A one-dimensional cluster A₃B₃ with contact forces

The real line holds three bosons A of mass 1 and three bosons B of mass 1. H = Σpᵢ²/2mᵢ + Σgᵢⱼδ(xᵢ − xⱼ) over 15 pairs (ħ = 1), where g(AA) = 0, g(AB) = −3 and g(BB) = 1. Is A₃B₃ stable, and where is the bottom E of its spectrum?

Decimal bounds, including those on the margin of stability, are rounded outwards (lower ones down, upper ones up). Percentages come from the printed bounds.

A pair of reduced mass μ has the cusp exp(−κ|x|), with κ = −μg: κ(AA) = 0 × 1/2 = 0, κ(AB) = 3 × 1/2 = 3/2 and κ(BB) = −1 × 1/2 = −1/2. So AB is bound at −½ × 3/2 × 3 = −9/4.

Hall–Post: the internal kinetic energy is the sum of the pairs' relative ones with weights (mᵢ + mⱼ)/6, and each weight divides that pair's energy. Dropping the BB repulsion leaves E ≥ −9 × (9/4)/(1/3) = −243/4 = −60.7500.

Barta: E is at least the least Hψ/ψ of any positive ψ. The product ψ of the 15 cusps cancels every δ, and decays in each gap at the rate a = Σκ of the pairs spanning it. With vᵢ = −∂ᵢ ln ψ/mᵢ, the ten orderings up to reflection have
ordering | a | v | Hψ/ψ = −Σ½mv² | probability
AAABBB | 9/2, 9, 27/2, 8, 7/2 | −9/2, −9/2, −9/2, 11/2, 9/2, 7/2 | −247/4 | 0.0239
AABABB | 9/2, 9, 13/2, 8, 7/2 | −9/2, −9/2, 5/2, −3/2, 9/2, 7/2 | −163/4 | 0.0496
AABBAB | 9/2, 9, 13/2, 5, 7/2 | −9/2, −9/2, 5/2, 3/2, 3/2, 7/2 | −127/4 | 0.0794
AABBBA | 9/2, 9, 13/2, 5, 9/2 | −9/2, −9/2, 5/2, 3/2, 1/2, 9/2 | −139/4 | 0.0618
ABAABB | 9/2, 5, 13/2, 8, 7/2 | −9/2, −1/2, −3/2, −3/2, 9/2, 7/2 | −115/4 | 0.0894
ABABAB | 9/2, 5, 13/2, 5, 7/2 | −9/2, −1/2, −3/2, 3/2, 3/2, 7/2 | −79/4 | 0.1430
ABABBA | 9/2, 5, 13/2, 5, 9/2 | −9/2, −1/2, −3/2, 3/2, 1/2, 9/2 | −91/4 | 0.1112
ABBAAB | 9/2, 5, 13/2, 5, 7/2 | −9/2, −1/2, −3/2, 3/2, 3/2, 7/2 | −79/4 | 0.1430
BAAABB | 7/2, 5, 13/2, 8, 7/2 | −7/2, −3/2, −3/2, −3/2, 9/2, 7/2 | −103/4 | 0.1149
BAABAB | 7/2, 5, 13/2, 5, 7/2 | −7/2, −3/2, −3/2, 3/2, 3/2, 7/2 | −67/4 | 0.1838
The least value, in AAABBB, proves E ≥ −247/4 = −61.7500. The probabilities go as 1/Πa, and averaging with their unrounded values gives E ≤ −296855/11897 ≤ −24.9520.

The v need not be a gradient. Squaring ∂ᵢ + mᵢvᵢ proves E ≥ −max Σ½mv² whenever the separation speeds of two neighbours, before and after their exchange, add up to at least −2g: 0 for AA, 6 for AB and −2 for BB. The optimum rounds to this, with v reversed and negated in mirror images.
ordering | v | Σ½mv²
AAABBB | −2.92, −2.92, −2.92, 3.91, 2.91, 1.91 | 26.49175
AABABB | −3.77, −3.77, 0.75, −0.08, 3.94, 2.94 | 26.58095
AABBAB | −3.92, −3.92, 1.32, 0.32, 2.3, 3.89 | 26.49985
AABBBA | −3.76, −3.76, 2.02, 1.02, 0.02, 4.43 | 26.51065
ABAABB | −4.48, −1.98, −0.5, −0.5, 4.24, 3.24 | 26.483
ABABAB | −4.81, −1.85, −1.09, 1.07, 2.33, 4.34 | 26.57805
ABABBA | −4.77, −1.42, −1.2, 1.8, 0.8, 4.79 | 26.5167
ABBAAB | −4.69, −1.1, −2.1, 1.74, 1.74, 4.39 | 26.4717
BAAABB | −4.53, −1.03, −1.03, −1.03, 4.3, 3.3 | 26.5418
BAABAB | −4.66, −1.62, −1.62, 1.38, 2.05, 4.46 | 26.48145
In BAABAB, for instance, BA has 3.04 + 2.96 = 6 with ABABAB, AA has 2 × 0 = 0, AB has 3 + 3 = 6 with BABAAB, BA has 0.67 + 5.33 = 6 with BAAABB and AB has 2.41 + 3.59 = 6 with BAABBA. Hence E ≥ −26.58095.

For an upper bound, let the rate in a gap depend freely on the two groups that it separates: a = 4.5 for A–A₂B₃, 3.9 for B–A₃B₂, 8.4 for A₂–AB₃, 5.7 for AB–A₂B₂, 7.8 for B₂–A₃B, 11.7 for A₃–B₃ and 7 for A₂B–AB₂.
ordering | probability, rounded to sum to 1 | v | Σ½mv² | contacts Σga
AAABBB | 0.0388 | −4.5, −3.9, −3.3, 3.9, 3.9, 3.9 | 45.99 | −35.1 + 7.8 + 3.9 = −23.4
AABABB | 0.0648 | −4.5, −3.9, 1.4, −0.8, 3.9, 3.9 | 34.24 | −25.2 − 21 − 23.4 + 3.9 = −65.7
AABBAB | 0.0887 | −4.5, −3.9, 1.4, 1.3, 1.8, 3.9 | 28.78 | −25.2 + 7 − 17.1 − 11.7 = −47
AABBBA | 0.0768 | −4.5, −3.9, 1.4, 1.3, 1.2, 4.5 | 30.40 | −25.2 + 7 + 5.7 − 13.5 = −26
ABAABB | 0.0955 | −4.5, −1.2, −1.3, −0.8, 3.9, 3.9 | 27.22 | −13.5 − 17.1 − 23.4 + 3.9 = −50.1
ABABAB | 0.1306 | −4.5, −1.2, −1.3, 1.3, 1.8, 3.9 | 21.76 | −13.5 − 17.1 − 21 − 17.1 − 11.7 = −80.4
ABABBA | 0.1132 | −4.5, −1.2, −1.3, 1.3, 1.2, 4.5 | 23.38 | −13.5 − 17.1 − 21 + 5.7 − 13.5 = −59.4
ABBAAB | 0.1306 | −4.5, −1.2, −1.3, 1.3, 1.8, 3.9 | 21.76 | −13.5 + 5.7 − 21 − 11.7 = −40.5
BAAABB | 0.1102 | −3.9, −1.8, −1.3, −0.8, 3.9, 3.9 | 25.60 | −11.7 − 23.4 + 3.9 = −31.2
BAABAB | 0.1508 | −3.9, −1.8, −1.3, 1.3, 1.8, 3.9 | 20.14 | −11.7 − 21 − 17.1 − 11.7 = −61.5
The unrounded entries give E ≤ −25.6655, and sums of 3, 8 and 24 such functions, which lack in–out correlation between identical particles, give −25.6991, −25.8073 and −25.8439 (1.3 s).

Against E ≤ −25.8439, relative gaps are 135% for Hall–Post, 139% for Barta and 2.6% for the unrounded v, whose bound is −26.5154 (40 ms). Dropping the BB repulsion lowers that to −31.271. Uncertified, the optimum's multipliers (and the trial state) give probability 0.119 (0.143) to BAABAB, 0.113 (0.129) to ABBAAB and 0.116 (0.129) to ABABAB, the trial state's three likeliest orderings, while ⟨δ⟩ is 1.68 (1.72) for AA, 2.12 (2.08) for AB and 1.38 (1.50) for BB.

The same bound on the fragments gives thresholds of at least −16.9803 for B + A₃B₂, at least −14.9937 for A + A₂B₃, at least −12.3352 for AB + A₂B₂, at least −9.0353 for A₂B + AB₂, at least −7.5938 for B₂ + A₃B, at least −5.8570 for A₂ + AB₃ and 0 for A₃ + B₃. So A₃B₃ is stable, by at least 8.8636, or about 34% of |E|.